Two charged anyons with statistics parameter 2/5 in a trap, between two solvable couplings

Two anyons in a plane gain the phase exp(iπα), α = 2/5, on exchange, and their wavefunction vanishes at contact. They have H = ½(p₁² + p₂² + r₁² + r₂²) + V in oscillator units, with V = 4/r at distance r. E is the lowest level with relative angular momentum −2 + α and an unexcited centre of mass.

Bounds are rounded outwards (lower ones down, upper ones up), and λ's fraction of the way between the solvable couplings is rounded down. Relative errors come from the printed numbers.

Write the state as f(r) times the free r^(8/5) exp(−r²/4). On f, H = 18/5 + K + V, and means ⟨…⟩ have the weight r^(21/5) exp(−r²/2). Here Krᵏ = k rᵏ − k(k + 16/5) rᵏ⁻². With V = λ/r and ε = E − 18/5, f = Σcₖrᵏ needs k(k + 16/5)cₖ = λcₖ₋₁ + (k − 2 − ε)cₖ₋₂, with c₀ = 1.

To end at degree 1 the series needs ε = 1, and then c₁ = (5/21)λ and c₂ = −5/52 + (25/1092)λ². The largest zero of c₂, λ² = 21/5, λ ≈ 2.04939, gives the nodeless ground state f ≈ 1 + 0.4880r.

To end at degree 2 the series needs ε = 2, and then c₁ = (5/21)λ, c₂ = −5/26 + (25/1092)λ² and c₃ = −(1175/50778)λ + (125/101556)λ³. The largest zero of c₃, λ² = 94/5, λ ≈ 4.33590, gives likewise f ≈ 1 + 1.032r + 0.2381r².

ε(λ) is concave, being a minimum of linear functions, and λ = 4 lies at least 0.85309 of the way from 2.04939 to 4.33590, so ε ≥ 1 + 0.85309 ≥ 1.8530. The two exact states, used as trial states, give the tangents 1 + 1.95061 × 0.46130 ≤ 1.89982 and 2 − 0.3359 × 0.41585 ≤ 1.86032, whose slopes are their means of 1/r. The chord can be rescaled. Give the first problem 0.15 of the relative kinetic energy and 0.138 of the trap, and the second the rest. They use 2.04939(0.15³ × 0.138)^¼ + 4.33590(0.85³ × 0.862)^¼ ≈ 3.9995 of λ, so ε ≥ (18/5)√(0.15 × 0.138) + (23/5)√(0.85 × 0.862) − 13/5 ≥ 1.8554.

At λ = 4 itself, take ε = 1.808, the best from a scan, and stop at degree 2, working with exact coefficients and rounding only for display:
f ≈ 1 + (20/21)r + 0.19245r²
(K + V − 1.808)f ≈ 0.0002930r + 0.03695r².
Both are positive, so Barta gives ε ≥ 1.808.

⟨Krᵏ⟩ = 0 and ⟨r⟩ = μ = √2 Γ(31/10)/Γ(13/5) ≈ 2.173930 give ⟨r²⟩ = 26/5, ⟨r³⟩ = (31/5)μ and ⟨r⁴⟩ = 936/25. So Barta's unrounded f has ⟨f²⟩ ≈ 18.187, mean 1.808 + 0.0514432 and variance 0.0001806. The series ends at degree 3 with one change of sign at λ ≈ 2.233, where the second level is therefore at least 3, and it rises with λ, so Temple subtracts 0.0001806/(3 − 1.8594432).

Against the estimate ε ≈ 1.85935005 from 14 powers:
method | ε | relative error
chord | ≥ 1.8530 | 0.34%
rescaled chord | ≥ 1.8554 | 0.21%
series of degree 2 | ≥ 1.808 | 2.8%
Temple | ≥ 1.859284 | 0.0036%
better tangent | ≤ 1.86032 | 0.052%
mean of Barta's f | ≤ 1.859444 | 0.0051%
Hence 5.459284 ≤ E ≤ 5.459444.